The critical coupling of a well with an algebraic tail in two dimensions

(a) A particle in two dimensions has H = p² − λv, with ħ = 1, v = y⁴ and y = 1/(1 + r²). Enclose the coupling λ₁ above which it has a negative level with angular momentum ℓ = 1.
(b) As in (a), with ℓ = 2.
(c) As in (a), with ℓ = 3.

Bounds are rounded outwards (lower ones down, upper ones up), and β is rounded up. Gaps and percentages come from the rounded numbers as printed.

(a) Writing ψ = re^(iθ)f(r) makes f a radial function in 4 dimensions, with ∇²f = f″ + 3f′/r and weight r³. Below, f, g, h and both sides of the rule for −∇² carry an unwritten factor y, which gives the zero-energy decay. Let G invert f ↦ −∇²f; here −∇² takes yⁿ to (4n + 4)[(n + 2)yⁿ⁺² − nyⁿ⁺¹]. Then 1/λ₁ is the top eigenvalue of the positive Birman–Schwinger operator K = Gv. The trace of K is ∫rv dr/2 = 1/12, so λ₁ ≥ 12.

For f > 0 and g = Kf, −∇²g = vf, so Barta's inequality and the Rayleigh quotient of g give inf f/g ≤ λ₁ ≤ ∫vfg/∫vg². Integrals use ∫yⁿ⁺¹/∫yⁿ = n/(n + 2) with that factor squared and the weight, in units of ∫y².

With f = 1, vf = y⁴ and g = (1/48)h, where h = 1 + y + y².
  (1 + y + y²)(f/g − 16) = 32 − 16y − 16y² = (1 − y)(32 + 16y) ≥ 0
  ∫vfh = 3/10 + 1/5 + 1/7 = 9/14
  ∫vh² = 3/10 + 2/5 + 3/7 + 3/14 + 1/12 = 599/420
So λ₁ ≥ 16 and λ₁ ≤ 48·(9/14)/(599/420) = 12960/599 < 21.637.

With f = 1 + y + y², vf = y⁴ + y⁵ + y⁶ and g = (1/240)h, where h = 10 + 10y + 10y² + 5y³ + 2y⁴.
  (10 + 10y + 10y² + 5y³ + 2y⁴)(f/g − 97/5) = 46 + 46y + 46y² − 97y³ − 194y⁴/5 = (1 − y)(219/5 + 449y/5 + 679y²/5 + 194y³/5) + 11/5 ≥ 0
  ∫vfh = 3 + 4 + 30/7 + 75/28 + 17/12 + 7/15 + 6/55 = 3686/231
  ∫vh² = 30 + 40 + 300/7 + 225/7 + 20 + 28/3 + 39/11 + 10/11 + 2/13 = 76766/429
So λ₁ ≥ 97/5 = 19.4 and λ₁ ≤ 240·(3686/231)/(76766/429) < 21.402.

By the trace, K's other eigenvalues are at most 1/12 − 268681/5750160 ≤ 0.037 = β. This f has ∫vf² = 3/10 + 2/5 + 3/7 + 3/14 + 1/12 = 599/420, and Temple's inequality for K gives λ₁ ≥ (∫vfg − β∫vf²)/(∫vg² − β∫vfg) = (1843/27720 − 0.037·(599/420))/(38383/12355200 − 0.037·(1843/27720)) > 21.213.

So 21.213 ≤ λ₁ ≤ 21.402, a gap of 0.88% of λ₁ itself. Numerically (uncertified) λ₁ ≈ 21.3823. On the same scale the lower bounds 12.000, 16.000, 19.400 and 21.213 miss it by 44%, 25%, 9.3% and 0.79%, and the upper bounds 21.637 and 21.402 by 1.2% and 0.092%.

(b) Writing ψ = r²e^(2iθ)f(r) makes f a radial function in 6 dimensions, with ∇²f = f″ + 5f′/r and weight r⁵. Below, f, g, h and both sides of the rule for −∇² carry an unwritten factor y², which gives the zero-energy decay. Let G invert f ↦ −∇²f; here −∇² takes yⁿ to (4n + 8)[(n + 3)yⁿ⁺² − nyⁿ⁺¹]. The trace of K is ∫rv dr/4 = 1/24, so λ₁ ≥ 24.

Integrals use ∫yⁿ⁺¹/∫yⁿ = (n + 1)/(n + 4) with that factor squared and the weight, in units of ∫y².

With f = 1, vf = y⁴ and g = (1/240)h, where h = 1 + 2y + 3y².
  (1 + 2y + 3y²)(f/g − 40) = 200 − 80y − 120y² = (1 − y)(200 + 120y) ≥ 0
  ∫vfh = 2/7 + 5/14 + 5/14 = 1
  ∫vh² = 2/7 + 5/7 + 25/21 + 1 + 6/11 = 863/231
So λ₁ ≥ 40 and λ₁ ≤ 240·1/(863/231) = 55440/863 < 64.25.

With f = 1 + 2y + 3y², vf = y⁴ + 2y⁵ + 3y⁶ and g = (1/840)h, where h = 10 + 20y + 30y² + 26y³ + 15y⁴.
  (10 + 20y + 30y² + 26y³ + 15y⁴)(f/g − 149/3) = 1030/3 + 2060y/3 + 1030y² − 3874y³/3 − 745y⁴ = (1 − y)(959/3 + 3019y/3 + 6109y²/3 + 745y³) + 71/3 ≥ 0
  ∫vfh = 20/7 + 50/7 + 250/21 + 73/6 + 314/33 + 54/11 + 225/143 = 300715/6006
  ∫vh² = 200/7 + 500/7 + 2500/21 + 430/3 + 4480/33 + 1080/11 + 7880/143 + 150/7 + 450/91 = 2035430/3003
So λ₁ ≥ 149/3 > 49.66 and λ₁ ≤ 840·(300715/6006)/(2035430/3003) < 62.06.

So 49.66 ≤ λ₁ ≤ 62.06, a gap of 20% of λ₁ itself. Numerically (uncertified) λ₁ ≈ 61.585. On the same scale the lower bounds 24.00, 40.00 and 49.66 miss it by 61%, 35% and 19%, and the upper bounds 64.25 and 62.06 by 4.3% and 0.77%.

(c) Writing ψ = r³e^(3iθ)f(r) makes f a radial function in 8 dimensions, with ∇²f = f″ + 7f′/r and weight r⁷. Below, f, g, h and both sides of the rule for −∇² carry an unwritten factor y³, which gives the zero-energy decay. Let G invert f ↦ −∇²f; here −∇² takes yⁿ to (4n + 12)[(n + 4)yⁿ⁺² − nyⁿ⁺¹]. The trace of K is ∫rv dr/6 = 1/36, so λ₁ ≥ 36.

Integrals use ∫yⁿ⁺¹/∫yⁿ = (n + 2)/(n + 6) with that factor squared and the weight, in units of ∫y².

With f = 1, vf = y⁴ and g = (1/720)h, where h = 1 + 3y + 6y².
  (1 + 3y + 6y²)(f/g − 72) = 648 − 216y − 432y² = (1 − y)(648 + 432y) ≥ 0
  ∫vfh = 5/18 + 1/2 + 7/11 = 140/99
  ∫vh² = 5/18 + 1 + 49/22 + 28/11 + 252/143 = 10055/1287
So λ₁ ≥ 72 and λ₁ ≤ 720·(140/99)/(10055/1287) = 262080/2011 < 130.4.

With f = 1 + 3y + 6y², vf = y⁴ + 3y⁵ + 6y⁶ and g = (1/1008)h, where h = 5 + 15y + 30y² + 36y³ + 27y⁴.
  (5 + 15y + 30y² + 36y³ + 27y⁴)(f/g − 89) = 563 + 1689y + 3378y² − 3204y³ − 2403y⁴ = (1 − y)(540 + 2229y + 5607y² + 2403y³) + 23 ≥ 0
  ∫vfh = 25/18 + 5 + 245/22 + 168/11 + 2205/143 + 135/13 + 54/13 = 80767/1287
  ∫vh² = 125/18 + 25 + 1225/22 + 980/11 + 15750/143 + 1350/13 + 972/13 + 486/13 + 729/68 = 44946259/87516
So λ₁ ≥ 89 and λ₁ ≤ 1008·(80767/1287)/(44946259/87516) < 123.2.

So 89.0 ≤ λ₁ ≤ 123.2, a gap of 28% of λ₁ itself. Numerically (uncertified) λ₁ ≈ 120.69. On the same scale the lower bounds 36.0, 72.0 and 89.0 miss it by 70%, 40% and 26%, and the upper bounds 130.4 and 123.2 by 8.0% and 2.1%.